Contact forces on a line: energy bounds for ABCD with masses 1 : 2 : 1 : 2

Particles on a continuous line, at zero total momentum, have H = Σpᵢ²/2mᵢ − Σgᵢⱼ δ(xᵢ − xⱼ), with ħ = 1, masses m_A = 1, m_B = 2, m_C = 1 and m_D = 2, and couplings g_AB = 4, g_AC = −1, g_AD = 2, g_BC = 4, g_BD = 2 and g_CD = 1. Bound the bottom E of the spectrum of ABCD, and test its stability.

Bounds given as decimals are rounded outwards (lower ones down, upper ones up), and decimal values of ε down. Percentages come from the printed numbers.

Pairs. If the kinetic energy is shared out as Σaᵢⱼpᵢⱼ², with pᵢⱼ conjugate to xᵢ − xⱼ, each attractive pair contributes at least −g²/4a. With μ the reduced mass, the naive a = 1/(6μ) drops the pairs' overall motion, and Hall and Post's a = (mᵢ + mⱼ)/(2μΣm) does not. Their optimized version also mixes spectators' momenta into each pᵢⱼ (particles are numbered alphabetically). Percentages are gaps to the best upper bound, relative to its size.
The attractive pairs AB, AD, BC, BD and CD get a = (1/4, 1/4, 1/4, 1/6, 1/4) and E ≥ −16 − 4 − 16 − 6 − 1 = −43 (153%), or a = (3/8, 3/8, 3/8, 1/3, 3/8) and E ≥ −32/3 − 8/3 − 32/3 − 3 − 2/3 = −83/3 (63%). With p₁₂ = (p₁ − p₂)/2 − (47/160)p₃ − (27/160)p₄, p₁₄ = (p₁ − p₄)/2 − (3/101)p₂ − (9/101)p₃, p₂₃ = (p₂ − p₃)/2 + (29/91)p₁ + (23/91)p₄, p₂₄ = (p₂ − p₄)/2 + (21/148)p₁ + (29/148)p₃ and p₃₄ = (p₃ − p₄)/2 − (37/240)p₁ − (17/240)p₂, the shares can be a = (0.5952, 0.3409, 0.6372, 0.2865, 0.1831), rounded down, and E ≥ −20.79 (22%).

Orderings. Cut space into the orderings of the particles, and split each contact's g into shares y and y′ for the two orderings that meet there. In one ordering, give the particles numbers u that step up by y from left to right. Completing the squares |∂ᵢΨ + 2mᵢuᵢΨ|², with Σmu shifted to 0, absorbs those shares and leaves the energy ε = −2[Σmu² − (Σmu)²/Σm], so E ≥ min ε. One choice is y = g/2. Another is Barta's, 2mᵢuᵢ = −∂ᵢ ln ψ for ψ = exp(−Σκᵢⱼ|xᵢ − xⱼ|) with κ = μg, and then ε is ψ's local energy. Mirror images are counted together.
Here κ = 8/3 (AB), −1/2 (AC), 4/3 (AD), 8/3 (BC), 2 (BD) and 2/3 (CD).
ordering | ε for y = g/2 | 2mu from ψ | its ε
ABCD | −98/3 | −7/2, −2, 3/2, 4 | −49/4
ABDC | −63/4 | −7/2, −2, 8/3, 17/6 | −155/12
ACBD | −63/4 | −7/2, −23/6, 10/3, 4 | −81/4
ACDB | −15/4 | −7/2, −23/6, 0, 22/3 | −323/12
ADBC | −56/3 | −7/2, −4/3, 2, 17/6 | −139/12
ADCB | −83/4 | −7/2, −4/3, −5/2, 22/3 | −833/36
BACD | −39/4 | −22/3, 11/6, 3/2, 4 | −81/4
BADC | −293/12 | −22/3, 11/6, 8/3, 17/6 | −251/12
BCAD | −161/12 | −22/3, 5/2, 5/6, 4 | −251/12
BDAC | −77/12 | −22/3, 0, 9/2, 17/6 | −331/12
CABD | −63/4 | −17/6, −9/2, 10/3, 4 | −251/12
CBAD | −40 | −17/6, −2, 5/6, 4 | −337/36
Halving is limited by CBAD, where u = (0, 2, 4, 5) and E ≥ −2[74 − 18²/6] = −40 (135%). Barta's choice is limited by BDAC, and gives E ≥ −331/12 (62%).

Best shares. Maximizing min ε, with y + y′ ≥ g at each contact, is a convex problem, whose solution is rounded here. The last column compares its multipliers with the orderings' probabilities in the best one-term trial state, each rounded so that they add up to 1.
ordering | y | ε | probability
ABCD | 1.51, 1.6, 0.1 | −17.19 | 0.084 / 0.096
ABDC | 1.79, 1.1, 0.9 | −17.32 | 0.118 / 0.129
ACBD | −0.28, 2.4, 0.49 | −17.30 | 0.082 / 0.080
ACDB | −0.24, 1.54, 1.51 | −17.24 | 0.060 / 0.050
ADBC | 1.54, 0.9, 1.51 | −17.23 | 0.123 / 0.138
ADCB | 1.22, −0.54, 2.49 | −17.25 | 0.075 / 0.064
BACD | 2.49, −0.22, 0.4 | −17.22 | 0.052 / 0.051
BADC | 2.21, 0.17, 0.6 | −17.19 | 0.078 / 0.069
BCAD | 2.67, −0.78, 0.78 | −17.25 | 0.058 / 0.055
BDAC | 1.44, 1.83, −0.76 | −17.29 | 0.075 / 0.057
CABD | −0.72, 2.54, 0.56 | −17.29 | 0.098 / 0.092
CBAD | 1.33, 1.46, 0.46 | −17.30 | 0.097 / 0.119
So E ≥ −17.32, and with six decimals in y, E ≥ −17.26 (1.5%, 0.1 s).

Upper bounds. The state exp(−Σ c × gap between neighbours) is continuous if each rate c depends only on the two groups that the gap separates, and an ordering then has weight Π1/c, as does its mirror image.
Barta's ψ has c = 7/2 (A|BCD), 22/3 (B|ACD), 17/6 (C|ABD), 4 (D|ABC), 11/2 (AB|CD), 22/3 (AC|BD) and 29/6 (AD|BC), and the weighted mean of its ε gives E ≤ −16.57. Rates (3.7, 6.9, 3.2, 4.3, 5.8, 7, 5.4) give −16.86, and a sum of six such terms gives −17.00 (7.8 s).

Result. The same method bounds the fragments, whose energies are the break-up thresholds. For the whole cluster, −17.26 ≤ E ≤ −17.00. The thresholds obey E(ABD) ≥ −11.13, E(ABC) ≥ −9.80, E(BCD) ≥ −9.09 and E(BC) + E(AD) ≥ −6.67, and the rest are no lower than the last, so ABCD is stable by at least 5.8.